Certified correlations of the spin-(1, ½, 3/2) Heisenberg comb with two-spin teeth

Each cell n ∈ ℤ has spins aₙ, bₙ and cₙ of lengths 1, ½ and 3/2 (ħ = 1), and

H = Σₙ [aₙ·aₙ₊₁ − 0.5 aₙ·bₙ + bₙ·cₙ].

Bound the mean of O = aₙ·bₙ, averaged over n, in every ground state, and then other correlations.

Bounds, including those on probabilities, are rounded outwards (lower ones down, upper ones up). Widths and probabilities come from the printed bounds.

The spectrum of O runs from −1 to 0.5. A matrix-product state of bond dimension χ = 48 has energy at most U = −2.7457 per cell. A ground state of H is a trial state for H + tΣₙO, so if that operator's energy is at least L(t), then t⟨O⟩ ≥ L(t) − U.

For t = 2, that operator is the sum of the translates of

K = a₁·a₂ + 1.5 a₁·b₁ + b₁·c₁.

The lowest sectors of K begin at −(5 + √145)/8 ≈ −2.130 for total spin 0, −3.7694 for 1 and −3.107 for 2. So ⟨O⟩ ≥ (−3.770 + 2.7457)/2 ≥ −0.513.

Averaged over translations, any state's density matrix on the consecutive sites a₁, b₁, c₁, a₂, b₂, c₂, a₃, b₃ (written a₁…b₃) has equal marginals on its first and last five spins. Minimizing the energy over all such matrices, at round values of t picked with hindsight from the optimization below, gives:

t | L(t) | ⟨O⟩
−5 | −5.024 | ≤ 0.456
−2 | −3.618 | ≤ 0.437
−1 | −3.189 | ≤ 0.444
0.2 | −2.7814 | ≥ −0.179
0.5 | −2.751 | ≥ −0.011
1 | −2.842 | ≥ −0.097

With t optimized for each side, and shown rounded, the interval closes as follows. Each row rests on separate certificates, which are not printed. At infinite t, H drops out, which leaves a bound on O alone, such as an end of its spectrum. Widths are fractions of the operator's spectral range.

best cluster tried of each length, by L(0) | L(0) | best t (lower, upper) | ⟨O⟩ | width | time
a₁…a₂ | −3.300 | 1.563, −∞ | −0.496 to 0.5 (valid, but perhaps not optimal) | 66% | 0.4 s
a₁…b₂ | −3.293 | 1.67, −15 | −0.468 to 0.496 | 64% | 0.1 s
a₁…c₂ | −3.293 | 1.67, −15 | −0.468 to 0.496 | 64% | 0.2 s
a₁…a₃ | −2.832 | 0.51, −1.74 | −0.009 to 0.445 | 30% | 0.6 s
a₁…b₃ | −2.829 | 0.51, −1.63 | −0.009 to 0.435 | 30% | 2 s

Without any U, a₁…b₃ allows −1 to 0.5; with U = −1.99999 (χ = 1), −0.683 to 0.5; with U = −2.405 (χ = 2), −0.429 to 0.5; with U = −2.715 (χ = 4), −0.065 to 0.451.

The same method bounds other means. The last two columns, from the density matrix that gives L(0) and from the trial state, are uncertified.

operator | spectral range | proved on a₁…b₃ | width | at L(0) | trial state
aₙ·aₙ₊₁ | 3 | −1.501 to −1.307 | 6.5% | −1.454 | −1.368
aₙ·bₙ | 1.5 | −0.009 to 0.435 | 30% | 0.275 | 0.282
bₙ·cₙ | 2 | −1.25 to −1.123 | 6.4% | −1.238 | −1.237
cₙ·aₙ₊₁ | 4 | −0.323 to 1.426 | 44% | 0.988 | 0.999
(cₙ·aₙ₊₁)² | 5.25 | 1.908 to 2.879 | 18% | 2.167 | 2.156
aₙ·cₙ | 4 | −1.772 to 0.213 | 50% | −1.067 | −1.102
bₙ·aₙ₊₁ | 1.5 | −0.519 to 0.049 | 38% | −0.269 | −0.269
cₙ·bₙ₊₁ | 2 | −0.590 to 0.731 | 66% | 0.578 | 0.436
bₙ·bₙ₊₁ | 1 | −0.280 to 0.160 | 44% | −0.128 | −0.103

These averages over n have consequences. The spins aₙ and aₙ₊₁ are entangled for at least some n, as −1.307 < −1, the limit for separable states. The spins aₙ and bₙ add up to ½ with mean probability 4.3 to 34.0%. The spins bₙ and cₙ are entangled for at least some n, as −1.123 < −0.75. The signs of ⟨aₙ·bₙ⟩, ⟨cₙ·aₙ₊₁⟩, ⟨aₙ·cₙ⟩, ⟨bₙ·aₙ₊₁⟩, ⟨cₙ·bₙ₊₁⟩ and ⟨bₙ·bₙ₊₁⟩ stay open.